A ring of 26 squares around 1/2 of a flux quantum

· · A B · · ·
· C D E · · ·
F G H I J K L
M N O P Q · ·
R S ○ T U · ·
V W X Y Z · ·

A flux f = 1/2 threads the hole ○, and the lettered unit squares are field-free, with Neumann walls. Bound the lowest eigenvalue λ₁ of the continuum magnetic Laplacian.

Bounds, including those on the difference between two levels, are rounded outwards (lower ones down, upper ones up). Gaps and that difference come from the printed bounds.

For an upper bound, let ψ have constant modulus, and let its phase change only across the strips from the hole to the outside: X of length 1; RS and TU of length 2; ADHO of length 4. They add like resistors, to Σ1/length = 9/4, so λ₁ ≤ π²/(26×9/4) ≤ 0.169.

From below, split ψ into its means on the squares and a remainder, which costs at least π². That gives 1/λ₁ ≤ 1/a + 1/π², where a is the lowest level of the squares' graph Laplacian, with the phase π on WX. Less 0.0392, that matrix has these Gaussian pivots:

square | neighbours | diagonal | pivot
A | B D | 1.9608 | 1.961
B | A E | 1.9608 | 1.451
C | D G | 1.9608 | 1.961
D | A C E H | 3.9608 | 2.762
E | B D I | 2.9608 | 1.610
F | G M | 1.9608 | 1.961
G | C F H N | 3.9608 | 2.808
H | D G I O | 3.9608 | 2.884
I | E H J P | 3.9608 | 2.677
J | I K Q | 2.9608 | 2.587
K | J L | 1.9608 | 1.574
L | K | 0.9608 | 0.326
M | F N R | 2.9608 | 2.331
N | G M O S | 3.9608 | 2.847
O | H N P | 2.9608 | 1.933
P | I O Q T | 3.9608 | 2.614
Q | J P U | 2.9608 | 1.570
R | M S V | 2.9608 | 2.347
S | N R W | 2.9608 | 1.681
T | P U Y | 2.9608 | 2.339
U | Q T Z | 2.9608 | 1.473
V | R W | 1.9608 | 1.302
W | S V X | 2.9608 | 0.842
X | W Y | 1.9608 | 0.774
Y | T X Z | 2.9608 | 1.687
Z | U Y | 1.9608 | 0.0046

All 26 are positive, so a > 0.0392 and λ₁ ≥ 0.0390. On Crouzeix–Raviart triangles of diameter h:

h | edges | Liu's bound | linear Ritz | gap/Ritz | time
1 | 171 | 0.0424 | 0.0517 | 18% | 20 ms
1/2 | 654 | 0.0447 | 0.0485 | 7.8% | 30 ms
1/4 | 2556 | 0.0457 | 0.0473 | 3.4% | 60 ms
1/8 | 10104 | 0.04615 | 0.04675 | 1.3% | 0.4 s

Given Liu's bound on a higher level, Lehmann–Goerisch with quartic elements encloses two.

f | graph bound | given | λ₁ | λ₂ | strips' bound
1/16 | 0.00104 | λ₃ ≥ 0.304 | 0.001260 to 0.001261 | 0.2352 to 0.2353 | π²/3744 ≤ 0.00264
1/8 | 0.00415 | λ₃ ≥ 0.308 | 0.004976 to 0.004977 | 0.2256 to 0.2257 | π²/936 ≤ 0.0106
1/4 | 0.0156 | λ₃ ≥ 0.316 | 0.01874 to 0.01875 | 0.1969 to 0.1970 | π²/234 ≤ 0.0422
3/8 | 0.0308 | λ₃ ≥ 0.322 | 0.03665 to 0.03666 | 0.1673 to 0.1674 | π²/104 ≤ 0.0950
7/16 | 0.0367 | λ₃ ≥ 0.323 | 0.04368 to 0.04369 | 0.1570 to 0.1571 | 49π²/3744 ≤ 0.130
1/2 | 0.0390 | λ₃ ≥ 0.324 | 0.04644 to 0.04645 | 0.1532 to 0.1533 | 2π²/117 ≤ 0.169

At f = 1/2 they avoid crossing by 0.106 to 0.107, and the lower quartic state has these probabilities, in percent and uncertified:

  ·   · 6.3 6.3   ·   ·   ·
  · 5.3 5.7 5.9   ·   ·   ·
4.2 4.6 4.9 5.1 5.3 6.1 6.7
3.3 3.5 4.0 4.0 4.1   ·   ·
2.2 1.9   ○ 2.4 2.8   ·   ·
1.5 0.7 0.1 1.1 2.0   ·   ·